Bounding H² instead of H: six Pauli strings on two qubits

Each site has a spin ½ with Pauli matrices X, Y, Z, and a string is a product of these. Enclose the lowest eigenvalue E₀ of
  (a) H = X₂ + 3Y₂ − X₁X₂ − 2Z₁X₂ + 2Y₁X₂ − 2Z₁Y₂
  (b) H = 4X₂ − 3Y₂ + 3X₁X₂ + 3Z₁X₂ + 2Y₁X₂ + Z₁Y₂
  (c) H = 2X₂ + 2Y₂ + 3X₁X₂ − 3Z₁X₂ + Y₁X₂ + 2Z₁Y₂
  (d) H = 3X₂ + 2Y₂ − 3X₁X₂ − 2Z₁X₂ + 3Y₁X₂ + 2Z₁Y₂

Bounds are rounded outwards (lower ones down, upper ones up). Percentages come from the rounded numbers as printed.

(a) A sum Σ aP of mutually anticommuting strings squares to Σ a², so it is at least −√(Σ a²). Splitting the terms into such groups,
  X₂ − 2Z₁Y₂ ≥ −√(1 + 4) = −√5
  −X₁X₂ − 2Z₁X₂ + 2Y₁X₂ + 3Y₂ ≥ −√(1 + 4 + 4 + 9) = −3√2
and E₀ ≥ −3√2 − √5 ≥ −6.4788.

In H², only commuting pairs leave cross terms:
  2(X₂)(−X₁X₂) = −2X₁
  2(X₂)(−2Z₁X₂) = −4Z₁
  2(X₂)(2Y₁X₂) = 4Y₁
  2(3Y₂)(−2Z₁Y₂) = −12Z₁
  2(−X₁X₂)(−2Z₁Y₂) = 4Y₁Z₂
  2(2Y₁X₂)(−2Z₁Y₂) = 8X₁Z₂
So H² = 23 − 2X₁ − 16Z₁ + 4Y₁ + 8X₁Z₂ + 4Y₁Z₂.

Grouping again,
  −2X₁ + 4Y₁ ≤ √(4 + 16) = 2√5
  −16Z₁ + 8X₁Z₂ + 4Y₁Z₂ ≤ √(256 + 64 + 16) = 4√21
Thus H² ≤ 23 + 2√5 + 4√21 and E₀ ≥ −6.7678.

Squaring once more helps. B = H² − 23 has B² = 356,
so B ≤ 2√89 and E₀ ≥ −6.4706.

For an upper bound, take the state (unnormalized, with Z = 1 on ↑):
  (1 + 2i)|↑↑⟩ − 2|↑↓⟩ + (−4 + 6i)|↓↑⟩ + 7|↓↓⟩ on sites 1 and 2, with ⟨X₂⟩ = −6/11, ⟨Y₂⟩ = −38/55, ⟨X₁X₂⟩ = 3/11, ⟨Y₁X₂⟩ = −26/55, ⟨Z₁X₂⟩ = 26/55, ⟨Z₁Y₂⟩ = 46/55
This gives ⟨H⟩ = −6/11 + 3·(−38/55) − 3/11 − 2·(26/55) + 2·(−26/55) − 2·(46/55) = −71/11 ≤ −6.4545.

Hence −6.4706 ≤ E₀ ≤ −6.4545, a gap of 0.25% of the trial energy's depth below the spectrum's mean (at 0). Numerically (uncertified) E₀ ≈ −6.4705, so the upper bound has over 99% of the slack.

(b) Grouping the terms,
  4X₂ + Z₁Y₂ ≥ −√(16 + 1) = −√17
  3X₁X₂ + 3Z₁X₂ + 2Y₁X₂ − 3Y₂ ≥ −√(9 + 9 + 4 + 9) = −√31
and E₀ ≥ −√17 − √31 ≥ −9.6909.

The cross terms are
  2(4X₂)(3X₁X₂) = 24X₁
  2(4X₂)(3Z₁X₂) = 24Z₁
  2(4X₂)(2Y₁X₂) = 16Y₁
  2(−3Y₂)(Z₁Y₂) = −6Z₁
  2(3X₁X₂)(Z₁Y₂) = 6Y₁Z₂
  2(2Y₁X₂)(Z₁Y₂) = −4X₁Z₂
So H² = 48 + 24X₁ + 18Z₁ + 16Y₁ − 4X₁Z₂ + 6Y₁Z₂.

Grouping again,
  24X₁ + 18Z₁ + 16Y₁ ≤ √(576 + 324 + 256) = 34
  −4X₁Z₂ + 6Y₁Z₂ ≤ √(16 + 36) = 2√13
Thus H² ≤ 82 + 2√13 and E₀ ≥ −9.4452.

Squaring once more helps. B = H² − 48 has B² = 1208,
so B ≤ 2√302 and E₀ ≥ −9.0971.

For an upper bound, take the state:
  7|↑↑⟩ + (−7 + i)|↑↓⟩ + (3 + 3i)|↓↑⟩ + (−4 − i)|↓↓⟩ on sites 1 and 2, with ⟨X₂⟩ = −64/67, ⟨Y₂⟩ = 16/67, ⟨X₁X₂⟩ = −46/67, ⟨Y₁X₂⟩ = −31/67, ⟨Z₁X₂⟩ = −34/67, ⟨Z₁Y₂⟩ = −2/67
This gives ⟨H⟩ = 4·(−64/67) − 3·(16/67) + 3·(−46/67) + 3·(−34/67) + 2·(−31/67) − 2/67 = −608/67 ≤ −9.0746.

Hence −9.0971 ≤ E₀ ≤ −9.0746, a gap of 0.25% of the trial energy's depth below the spectrum's mean (at 0). Numerically E₀ ≈ −9.0970, so the upper bound has over 99% of the slack.

(c) Grouping the terms,
  2X₂ + 2Z₁Y₂ ≥ −√(4 + 4) = −2√2
  3X₁X₂ − 3Z₁X₂ + Y₁X₂ + 2Y₂ ≥ −√(9 + 9 + 1 + 4) = −√23
and E₀ ≥ −2√2 − √23 ≥ −7.6243.

The cross terms are
  2(2X₂)(3X₁X₂) = 12X₁
  2(2X₂)(−3Z₁X₂) = −12Z₁
  2(2X₂)(Y₁X₂) = 4Y₁
  2(2Y₂)(2Z₁Y₂) = 8Z₁
  2(3X₁X₂)(2Z₁Y₂) = 12Y₁Z₂
  2(Y₁X₂)(2Z₁Y₂) = −4X₁Z₂
So H² = 31 + 12X₁ − 4Z₁ + 4Y₁ − 4X₁Z₂ + 12Y₁Z₂.

Grouping again,
  12X₁ − 4Z₁ + 12Y₁Z₂ ≤ √(144 + 16 + 144) = 4√19
  4Y₁ − 4X₁Z₂ ≤ √(16 + 16) = 4√2
Thus H² ≤ 31 + 4√2 + 4√19 and E₀ ≥ −7.3548.

Squaring once more helps. B = H² − 31 has B² = 336,
so B ≤ 4√21 and E₀ ≥ −7.0236.

For an upper bound, take the state:
  (4 − 4i)|↑↑⟩ + (−5 − 3i)|↑↓⟩ + (7 + 2i)|↓↑⟩ − 7|↓↓⟩ on sites 1 and 2, with ⟨X₂⟩ = −19/28, ⟨Y₂⟩ = −3/14, ⟨X₁X₂⟩ = −23/28, ⟨Y₁X₂⟩ = −17/84, ⟨Z₁X₂⟩ = 41/84, ⟨Z₁Y₂⟩ = −23/42
This gives ⟨H⟩ = 2·(−19/28) + 2·(−3/14) + 3·(−23/28) − 3·(41/84) − 17/84 + 2·(−23/42) = −589/84 ≤ −7.0119.

Hence −7.0236 ≤ E₀ ≤ −7.0119, a gap of 0.17% of the trial energy's depth below the spectrum's mean (at 0). Numerically E₀ ≈ −7.02355, so the upper bound has over 99% of the slack.

(d) Grouping the terms,
  3X₂ + 2Z₁Y₂ ≥ −√(9 + 4) = −√13
  −3X₁X₂ − 2Z₁X₂ + 3Y₁X₂ + 2Y₂ ≥ −√(9 + 4 + 9 + 4) = −√26
and E₀ ≥ −√13 − √26 ≥ −8.7046.

The cross terms are
  2(3X₂)(−3X₁X₂) = −18X₁
  2(3X₂)(−2Z₁X₂) = −12Z₁
  2(3X₂)(3Y₁X₂) = 18Y₁
  2(2Y₂)(2Z₁Y₂) = 8Z₁
  2(−3X₁X₂)(2Z₁Y₂) = −12Y₁Z₂
  2(3Y₁X₂)(2Z₁Y₂) = −12X₁Z₂
So H² = 39 − 18X₁ − 4Z₁ + 18Y₁ − 12X₁Z₂ − 12Y₁Z₂.

Grouping again,
  −18X₁ − 4Z₁ + 18Y₁ ≤ √(324 + 16 + 324) = 2√166
  −12X₁Z₂ − 12Y₁Z₂ ≤ √(144 + 144) = 12√2
Thus H² ≤ 39 + 12√2 + 2√166 and E₀ ≥ −9.041.

Squaring once more helps. B = H² − 39 has B² = 952,
so B ≤ 2√238 and E₀ ≥ −8.358.

For an upper bound, take the state:
  (4 + 2i)|↑↑⟩ + (−1 − 4i)|↑↓⟩ + (−5 − i)|↓↑⟩ + 5|↓↓⟩ on sites 1 and 2, with ⟨X₂⟩ = −37/44, ⟨Y₂⟩ = −9/44, ⟨X₁X₂⟩ = 29/44, ⟨Y₁X₂⟩ = −29/44, ⟨Z₁X₂⟩ = 13/44, ⟨Z₁Y₂⟩ = −19/44
This gives ⟨H⟩ = 3·(−37/44) + 2·(−9/44) − 3·(29/44) − 2·(13/44) + 3·(−29/44) + 2·(−19/44) = −367/44 ≤ −8.3409.

Hence −8.358 ≤ E₀ ≤ −8.3409, a gap of 0.21% of the trial energy's depth below the spectrum's mean (at 0). Numerically E₀ ≈ −8.3579, so the upper bound has over 99% of the slack.